Proving the ground-state spin of a dimer of e_g ions with three electrons as the hopping varies

The cluster has four orbitals and three electrons, with model parameters in eV:
- ion A: orbitals z² and x²−y² at ε = 0; U = 2.5, J = 0.5
- ion B: orbitals z² and x²−y² at ε = −0.5; U = 2.5, J = 0.5
Each atom has Σ εᵢnᵢ + U Σ nᵢ↑nᵢ↓, plus Kanamori's (U − 5J/2)nᵢnⱼ − 2J Sᵢ·Sⱼ + J(c†ᵢ↑c†ᵢ↓cⱼ↓cⱼ↑ + h.c.) for each pair of its orbitals. The hopping −t Σσ (c†ᵢσ cⱼσ + h.c.) has t = 1 for A(z²)–B(z²); t = 0.25 for A(x²−y²)–B(x²−y²).

Let H(λ) be this Hamiltonian with every hopping multiplied by λ. E(S) is the finite model's lowest energy with three electrons and total spin S. Which spin is lowest at each point of 0.2 ≤ λ ≤ 0.8?

Lower bounds are rounded down, intervals where the spin is proved are rounded inwards, and those that contain a crossing outwards. Percentages come from the printed intervals.

Values on a grid prove nothing in between, but each E is a minimum of functions linear in λ, and so is concave. It therefore lies above the chord through any two lower bounds, between their points, and below the straight line ⟨H(λ)⟩ of any one trial state, whose slope is that state's hopping energy per unit λ. The lower bounds below come from verified Cholesky factorizations (the numbers of multiplets are 20 for S = 1/2 and four for S = 3/2; 0.05 s in all), and the lines from the lowest state at each point, rounded upwards.

λ | E(1/2) ≥ | line above E(1/2) | E(3/2) ≥ | line above E(3/2)
0.2 | −0.0516 | 0.0513 − 0.5139λ | −0.0702 | 0.0548 − 0.6246λ
0.4 | −0.2038 | 0.1958 − 0.9988λ | −0.2217 | 0.1176 − 0.8479λ
0.48 | −0.2907 | 0.2714 − 1.1707λ | −0.2913 | 0.1346 − 0.8869λ
0.5 | −0.3145 | 0.291 − 1.2108λ | −0.3091 | 0.1382 − 0.8944λ
0.8 | −0.7522 | 0.5755 − 1.6594λ | −0.5882 | 0.1755 − 0.9544λ

The lines above E(1/2) from λ = 0.5 and 0.8 meet at λ ≈ 0.634195, at a height of −0.4769. The rival chord, under E(3/2), is at −0.4339 there and clears both ends too, so S = 1/2 on that whole interval. Between λ = 0.4 and 0.48, the chord under E(1/2) minus the line 0.1176 − 0.8479λ above E(3/2) goes from 0.01776 to −0.001308, which gives S = 3/2 from 0.4 up to 0.474. Between λ = 0.5 and 0.48, the chord under E(3/2) minus the line 0.291 − 1.2108λ above E(1/2) goes from 0.0053 to −0.001116, which gives S = 1/2 from 0.5 down to 0.484. The points were chosen one at a time, each near the middle of a long stretch that was still open. Using every interval's chords and the lines from its two ends, they decide this much:

point added | proved | share of the range left open
0.2 and 0.8 | S = 3/2 on (0.2, 0.234); S = 1/2 on (0.595, 0.8) | 60%
0.5 | S = 3/2 on (0.2, 0.273); S = 1/2 on (0.488, 0.8) | 36%
0.4 | S = 3/2 on (0.2, 0.474); S = 1/2 on (0.485, 0.8) | 1.8%
0.48 | S = 3/2 on (0.2, 0.4813); S = 1/2 on (0.4828, 0.8) | 0.25%

The quartet and the doublet cross somewhere in 0.4813 ≤ λ ≤ 0.4828. At λ = 0.48 their lines' slopes are −0.8869 and −1.1707, so raising λ favours the doublet.